The occupation of 16a′ in HSCa from energy bounds alone

HSCa lies in the yz plane, with z pointing from S to Ca and H on the +y side. It has S–H = 1.36 Å, S–Ca = 2.56 Å and ∠HSCa = 92°. Ĥ is the Coulomb Hamiltonian of 7 electrons (30 more are frozen) in 8 orbitals: 13a′² 14a′² 4a″² 15a′¹ of Hartree–Fock (ROHF) in cc-pVDZ, and the 4 virtual combinations closest to the ANO-RCC-MB space. Its rounded integrals define a finite-basis problem, not the continuum one. Energies are in mEh, with totals counted from E(ROHF) = −1074.920 Eh. The spin-averaged Fock levels are 13a′ −486 (68% on S), 14a′ −360 (95% on S), 4a″ −331 (96% on S), 15a′ −100 (98% on Ca), 16a′ 52 (99% on Ca), 5a″ 63 (96% on Ca), 17a′ 142 (85% on Ca) and 18a′ 414 (52% on H). Percentages are uncertified weights of orbitals on atoms and, below, of vectors in excitations i → a of the ROHF determinant (only the largest are listed).

ψ is the lowest of 1204 ²A′ states (in Cs), and A is the occupation of 16a′, the number of electrons in that orbital. Operators are projected on these states. Enclose ⟨A⟩ in ψ from the concavity of the lowest energy of Ĥ + λA, using a sharp floor under the second level and these trial states, found anew at each λ in fixed orbitals: configuration interaction truncated by excitation rank. Bounds are rounded outwards. Widths are taken from the printed bounds; other table entries, intermediate steps and diagnostics use unrounded values.

As exceptions, the worked example's bounds on ⟨A⟩, its δ, each λ* and ratios quoted in the text come from the printed numbers. The Ritz bound U is rounded up, and Temple's L down.

The ROHF value is 0. A's spectrum lies between A₋ = 0 and A₊ = 2. With ψ as a trial state, the lowest ²A′ level of Ĥ + λA obeys E₀(λ) ≤ E₀(0) + λ⟨A⟩. So ⟨A⟩ is enclosed by a Ritz bound U ≥ E₀(0) and Temple's L = E − σ²/(β − E) ≤ E₀(±λ), where E and σ are a trial state's mean energy and spread. β is the second level (at λ = 0, 96% 15a′ → 16a′) rounded down, and is proved by an untimed Cholesky factorization after lifting the lowest state. λ is in mEh.

CISDTQ (936 functions) has U = −15.4463. At λ = 100, L = −15.26255 − 1.8718²/(145 + 15.26255) ≈ −15.2845, so ⟨A⟩ ≥ (−15.2845 + 15.4463)/100 ≈ 0.0016. At λ = −50, L = −15.60779 − 2.1295²/(23 + 15.60779) ≈ −15.7253, so ⟨A⟩ ≤ (−15.4463 + 15.7253)/50 ≈ 0.0056.
λ | E | σ | β | L | ⟨A⟩
−200 | −126.1904 | 8.24 | −88 | −127.9670 | ≤ 0.5627
−100 | −26.2491 | 8.19 | −16 | −32.8017 | ≤ 0.1736
−50 | −15.6078 | 2.13 | 23 | −15.7253 | ≤ 0.0056
−20 | −15.5010 | 2.02 | 53 | −15.5608 | ≤ 0.0058
−10 | −15.4724 | 2.00 | 63 | −15.5235 | ≤ 0.0078
0 | −15.4463 | 1.98 | 73 | −15.4907 | –
20 | −15.3999 | 1.95 | 93 | −15.4350 | ≥ 0.0005
50 | −15.3412 | 1.91 | 123 | −15.3676 | ≥ 0.0015
100 | −15.2625 | 1.87 | 145 | −15.2845 | ≥ 0.0016
200 | −15.1473 | 1.83 | 146 | −15.1680 | ≥ 0.0013
500 | −14.9459 | 1.77 | 148 | −14.9651 | ≥ 0.0009

Summed over excited states, the uncertified curvature −E₀″(0) is χ = 2×0.00759²/89 (96% 15a′ → 16a′) + 2×0.0110²/156 (59% 14a′ → 15a′) + 2×0.0384²/331 (59% 14a′ 15a′ → 16a′²) + 2×0.0213²/366 (42% 14a′ 15a′ → 5a″²) + … ≈ 2.04×10⁻⁵. If the uncertainty δ = U − L(0) = 0.0444 and χ stayed constant, ±λ would give a width of 2δ/λ + χλ, which is least, 0.0027, at λ* = √(0.0888/(2.04×10⁻⁵)) ≈ 66. At the two best λ, though, E − L is 0.022 and 0.12. Of the actual 0.0040, rounding aside, about 63% comes from the errors of L, 35% from curvature and the rest from the error of U.

For each trial space, trying round λ in a range set by λ*, the excitation gap and A's spread, and with the width in units of 0.00251, the distance from ROHF's 0 to the uncertified true 0.00251:
trial | dimension | ms each | δ | λ* | best λ tried | lower | upper | width
ROHF | 1 | <0.1 | 230 | 4700 | 2000, −50 | A₋ | A₊ | 800
CIS | 20 | 0.3 | 230 | 4700 | 2000, −200 | A₋ | A₊ | 800
CISD | 148 | 2 | 3.3 | 570 | 2000, −50 | A₋ | 0.17 | 68
CISDT | 504 | 15 | 1.4 | 370 | 2000, −50 | 0.000 | 0.071 | 28
CISDTQ | 936 | 110 | 0.044 | 66 | 100, −50 | 0.0016 | 0.0056 | 1.6
CISDTQ5 | 1154 | 180 | 0.00037 | 6.0 | ±5 | 0.00238 | 0.00264 | 0.10

From CISDTQ to CISDTQ5, δ shrinks 120-fold and the width 15-fold. The largest changes of occupation from ROHF are 13a′ −0.020, 14a′ −0.006, 4a″ −0.005, 5a″ +0.005 and 18a′ +0.020 (uncertified).

Varying ∠HSCa, with new orbitals but λ kept near its best value above, CISDTQ5 gives:
∠HSCa | ROHF value | β − U | δ | λ | lower | upper
92° | 0 | 88 | 0.00037 | ±5 | 0.00238 | 0.00264
120° | 0 | 91 | 0.00037 | ±5 | 0.00297 | 0.00325
140° | 0 | 97 | 0.00033 | ±5 | 0.00349 | 0.00377
160° | 0 | 105 | 0.00030 | ±5 | 0.00391 | 0.00418

So ⟨A⟩ rises at each step from 92° to 160°.